Contact forces on a line: energy bounds for AAABC with masses 6 : 1 : 4

Particles on a continuous line, at zero total momentum, have H = Σpᵢ²/2mᵢ − Σgᵢⱼ δ(xᵢ − xⱼ), with ħ = 1, masses m_A = 6, m_B = 1 and m_C = 4, and couplings g_AA = 2, g_AB = 3, g_AC = 1 and g_BC = 1. Like particles are bosons. Bound the bottom E of the spectrum of AAABC, and test its stability.

Bounds given as decimals are rounded outwards (lower ones down, upper ones up), and decimal values of ε down. Percentages come from the printed numbers.

Pairs. If the kinetic energy is shared out as Σaᵢⱼpᵢⱼ², with pᵢⱼ conjugate to xᵢ − xⱼ, each attractive pair contributes at least −g²/4a. With μ the reduced mass, the naive a = 1/(8μ) drops the pairs' overall motion, and Hall and Post's a = (mᵢ + mⱼ)/(2μΣm) does not. Their optimized version also mixes spectators' momenta into each pᵢⱼ (particles are numbered alphabetically). Percentages are gaps to the best upper bound, relative to its size.
The attractive pairs AA, AB, AC and BC get a = (1/24, 7/48, 5/96, 5/32) and E ≥ 3 × (−24) + 3 × (−108/7) + 3 × (−24/5) − 8/5 = −940/7 (112%), or a = (2/23, 49/276, 25/276, 25/184) and E ≥ 3 × (−23/2) + 3 × (−621/49) + 3 × (−69/25) − 46/25 ≥ −82.65 (30%). With p₁₂ = (p₁ − p₂)/2, p₁₄ = (p₁ − p₄)/2 + (3/10)(p₂ + p₃ + p₅), p₁₅ = (p₁ − p₅)/2 + (1/4)(p₂ + p₃ + p₄) and p₄₅ = (p₄ − p₅)/2 − (1/14)(p₁ + p₂ + p₃), the shares can be a = (0.09410, 0.2197, 0.06345, 0.09606), rounded down, and E ≥ −77.03 (21%).

Orderings. Cut space into the orderings of the particles, and split each contact's g into shares y and y′ for the two orderings that meet there. In one ordering, give the particles numbers u that step up by y from left to right. Completing the squares |∂ᵢΨ + 2mᵢuᵢΨ|², with Σmu shifted to 0, absorbs those shares and leaves the energy ε = −2[Σmu² − (Σmu)²/Σm], so E ≥ min ε. One choice is y = g/2. Another is Barta's, 2mᵢuᵢ = −∂ᵢ ln ψ for ψ = exp(−Σκᵢⱼ|xᵢ − xⱼ|) with κ = μg, and then ε is ψ's local energy. Mirror images are counted together.
Here κ = 6 (AA), 18/7 (AB), 12/5 (AC) and 4/5 (BC).
ordering | ε for y = g/2 | 2mu from ψ | its ε
AAABC | −2075/23 | −594/35, −174/35, 246/35, 242/35, 8 | −62.09
AAACB | −1022/23 | −594/35, −174/35, 246/35, 32/5, 298/35 | −71.55
AABAC | −3605/23 | −594/35, −174/35, 62/35, 426/35, 8 | −47.98
AABCA | −2156/23 | −594/35, −174/35, 62/35, 16/5, 594/35 | −52.92
AACAB | −845/23 | −594/35, −174/35, 8/5, 414/35, 298/35 | −74.29
AACBA | −1805/23 | −594/35, −174/35, 8/5, 118/35, 594/35 | −56.07
ABAAC | −3165/23 | −594/35, −118/35, 6/35, 426/35, 8 | −50.04
ABACA | −115 | −594/35, −118/35, 6/35, 16/5, 594/35 | −54.98
ACAAB | −885/23 | −594/35, −16/5, −6/35, 414/35, 298/35 | −73.20
BAAAC | −1229/23 | −298/35, −414/35, 6/35, 426/35, 8 | −68.26
Halving is limited by AABAC, where u = (0, 1, 5/2, 4, 9/2) and E ≥ −2[757/4 − (101/2)²/23] = −3605/23 (147%). Barta's choice is limited by AACAB, and gives E ≥ −74.29 (17%).

Best shares. Maximizing min ε, with y + y′ ≥ g at each contact, is a convex problem, whose solution is rounded here. The last column compares its multipliers with the orderings' probabilities in the best one-term trial state, each rounded so that they add up to 1.
ordering | y | ε | probability
AAABC | 1, 1, 2.623, −1.93 | −63.79 | 0.113 / 0.121
AAACB | 1, 1, 0.238, 2.93 | −63.78 | 0.149 / 0.139
AABAC | 1, 1.369, 0.377, 0.071 | −63.80 | 0.076 / 0.086
AABCA | 1, 1.456, −0.333, 0.929 | −63.79 | 0.042 / 0.043
AACAB | 1, 0.567, 0.762, 2.799 | −63.76 | 0.111 / 0.100
AACBA | 1, 0.548, 1.333, 0.201 | −63.79 | 0.043 / 0.043
ABAAC | 0.127, 1.631, 1, 0.097 | −63.76 | 0.084 / 0.094
ABACA | 0.18, 1.544, 0.452, 0.903 | −63.78 | 0.046 / 0.047
ACAAB | 0.893, 0.433, 1, 2.82 | −63.79 | 0.118 / 0.109
BAAAC | 2.873, 1, 1, 0.107 | −63.78 | 0.218 / 0.218
So E ≥ −63.80, and with six decimals in y, E ≥ −63.78 (0.47%, 0.1 s).

Upper bounds. The state exp(−Σ c × gap between neighbours) is continuous if each rate c depends only on the two groups that the gap separates, and an ordering then has weight Π1/c, as does its mirror image.
Barta's ψ has c = 594/35 (A|AABC), 298/35 (B|AAAC), 8 (C|AAAB), 768/35 (AA|ABC), 712/35 (AB|AAC), 706/35 (AC|AAB) and 522/35 (BC|AAA), and the weighted mean of its unrounded ε gives E ≤ −63.06. Rates (18, 7.8, 9, 23, 21, 21, 15) give −63.36, and a sum of six such terms gives −63.48 (10 s).

Result. The same method bounds the fragments, whose energies are the break-up thresholds. For the whole cluster, −63.78 ≤ E ≤ −63.48. The thresholds obey E(AAAB) ≥ −50.31, E(AAAC) ≥ −33.26, E(AABC) ≥ −25.91 and E(AAA) + E(BC) ≥ −24.40, and the rest are no lower than the last, so AAABC is stable by at least 13.